Closed-walk bounds for the Γ-matrix Kitaev model on a four-coordinated hexagonal net, K = (3, 2)

Spins 3/2, each with five anticommuting Hermitian matrices Γ that square to 1, sit on an infinite four-coordinated hexagonal net. Its 3D cell has six sites (A1 to A6), and A4(0,0,1) is A4 shifted by (0,0,1) cells. Each cell's twelve bonds form two symmetry classes:
class 1, K₁ = 3: A1–A4, A1–A4(0,0,1), A2–A6, A2–A6(0,0,1), A3–A5, A3–A5(0,0,1) (making chains)
class 2, K₂ = 2: A1–A2, A1–A3, A2–A3, A4–A5(1,1,0), A4–A6(1,0,0), A5–A6(0,−1,0) (making triangles)
A site uses a different Γ for each of its bonds in H = Σ K ΓᵢΓⱼ. Bound the ground-state energy per site, e, without assuming a flux sector.

Bounds are rounded outwards (lower ones down, upper ones up). Gaps come from the printed bounds.

Kitaev's mapping turns H into free Majorana fermions with conserved bond signs uᵢⱼ = −uⱼᵢ = ±1. For the best signs, e = −⟨|ε|⟩/2, averaged over the eigenvalues ε of Mᵢⱼ = iKuᵢⱼ. Row sums show |ε| ≤ 10. The moments μₙ = ⟨εⁿ⟩ count closed walks, and odd loops cancel against their reverses. Let w₁, w₂, w₃, w₄, w₅ be the mean product of iu around these loops, from −1 (π flux) to 1:
w₁: A1–A2–A6(0,0,1)–A2(0,0,1)–A1(0,0,1)–A4(0,0,1), six hexagons a cell
w₂: A1–A2–A6(0,0,1)–A2(0,0,1)–A1(0,0,1)–A3(0,0,1)–A5(0,0,1)–A3, six octagons a cell
w₃: A1–A2–A6(0,0,1)–A2(0,0,1)–A6(0,0,2)–A2(0,0,2)–A1(0,0,2)–A4(0,0,2)–A1(0,0,1)–A4(0,0,1), six decagons a cell
w₄: A1–A2–A6(0,0,1)–A2(0,0,1)–A1(0,0,1)–A4(0,0,1)–A6(1,0,1)–A2(1,0,0)–A6(1,0,0)–A4, twelve decagons a cell
w₅: A1–A3–A5(0,0,1)–A3(0,0,1)–A1(0,0,1)–A4(0,0,1)–A6(1,0,1)–A2(1,0,0)–A6(1,0,0)–A4, twelve decagons a cell
With ΣK² = 26 at A1,
  μ₂ = 26
  μ₄ = 1158
  μ₆ = 60660 + 3888w₁
  μ₈ = 3445254 + 580608w₁ + 20736w₂
  μ₁₀ = 205506396 + 60950880w₁ + 3836160w₂ + 524880w₃ + 466560w₄ + 466560w₅

Cauchy–Schwarz gives e ≥ −√μ₂/2 ≥ −2.5496. An even polynomial that touches t = |ε| from above at 3 and 8 uses more:
  83520 + 13465t² − 170t⁴ + t⁶ − 63888t = (t − 3)²(t − 8)²(145 + 22t + t²) ≥ 0.
Averaging gives 63888⟨|ε|⟩ ≤ 297410 + 3888w₁, which is at most 301298, at w₁ = 1. So e ≥ −150649/63888 > −2.3581.

For a trial sector, take u = 1 along each bond as listed, but −1 on A1–A4, A2–A6(0,0,1), A3–A5 and A2–A3, repeated in every cell. Then w₁ = 1, w₂ = 1, w₃ = 1, w₄ = 1 and w₅ = 1, and this sector has μ₄ = 1158 and μ₆ = 64548. Hölder's inequality gives e ≤ −√(μ₂³/μ₄)/2 ≤ −1.9479, and polynomials under |ε| of degree 8, 12, 16 and 32 give −2.1677, −2.2257, −2.2454 and −2.2684. An uncertified band sum is −2.2778.

Any even polynomial above |ε| on [0, 10] bounds e from below once every loop is given its worst flux. A linear program picks one of each degree, and Sturm's theorem checks it. The last two columns describe the uncertified optimum, and like the gap they use the loop relations.
degree | loop types | e ≥ | with loop relations | relative gap to −2.2684 | touches at t | w₁, w₂, w₃, w₄
2 | 0 | −2.5496 | −2.5496 | 12% | 5.1 | –
4 | 0 | −2.4332 | −2.4332 | 7.3% | 4.4, 10.0 | –
6 | 1 | −2.3519 | −2.3519 | 3.7% | 3.4, 7.7 | 1
8 | 2 | −2.3380 | −2.3345 | 2.9% | 3.1, 7.2, 10.0 | 1, 1
10 | 5 | −2.3222 | −2.3141 | 2.0% | 2.5, 5.9, 8.5 | 1, 1, 1, 1
12 | 21 | −2.3215 | −2.3080 | 1.7% | 2.3, 5.5, 8.2, 10.0 | 1, 1, 1, 1
14 | 80 | −2.3215 | −2.2998 | 1.4% | 2.0, 4.8, 7.2, 8.8 | 1, 1, 1, 1
16 | 403 | −2.3215 | −2.2961 | 1.2% | 1.8, 4.4, 6.8, 8.6, 10.0 | 1, 1, 1, 1
Two loops of type 1 merge into one of type 2, whose sign is their product. That relation requires 2w₁ − w₂ ≤ 1. Without the relations, the optimum at degree 8 has w₁ = 1 and w₂ = −1, which makes the left side 3.

The best lower bound is the table's entry for degree 16 with loop relations, from a separate polynomial that isn't printed. So −2.2961 ≤ e ≤ −2.2684. At degree 16 with the loop relations, w₁ ≤ −0.1 would force e ≥ −2.2681, so over 45% of those hexagons have zero flux; and w₃ ≤ −0.72 would force e ≥ −2.2681, so over 14% of those decagons have zero flux. The 0.0277 between the bounds is too wide for this energy argument to fix the sign of w₁, w₂ or w₃. Only w₁, w₂ and w₃ were tested in this way.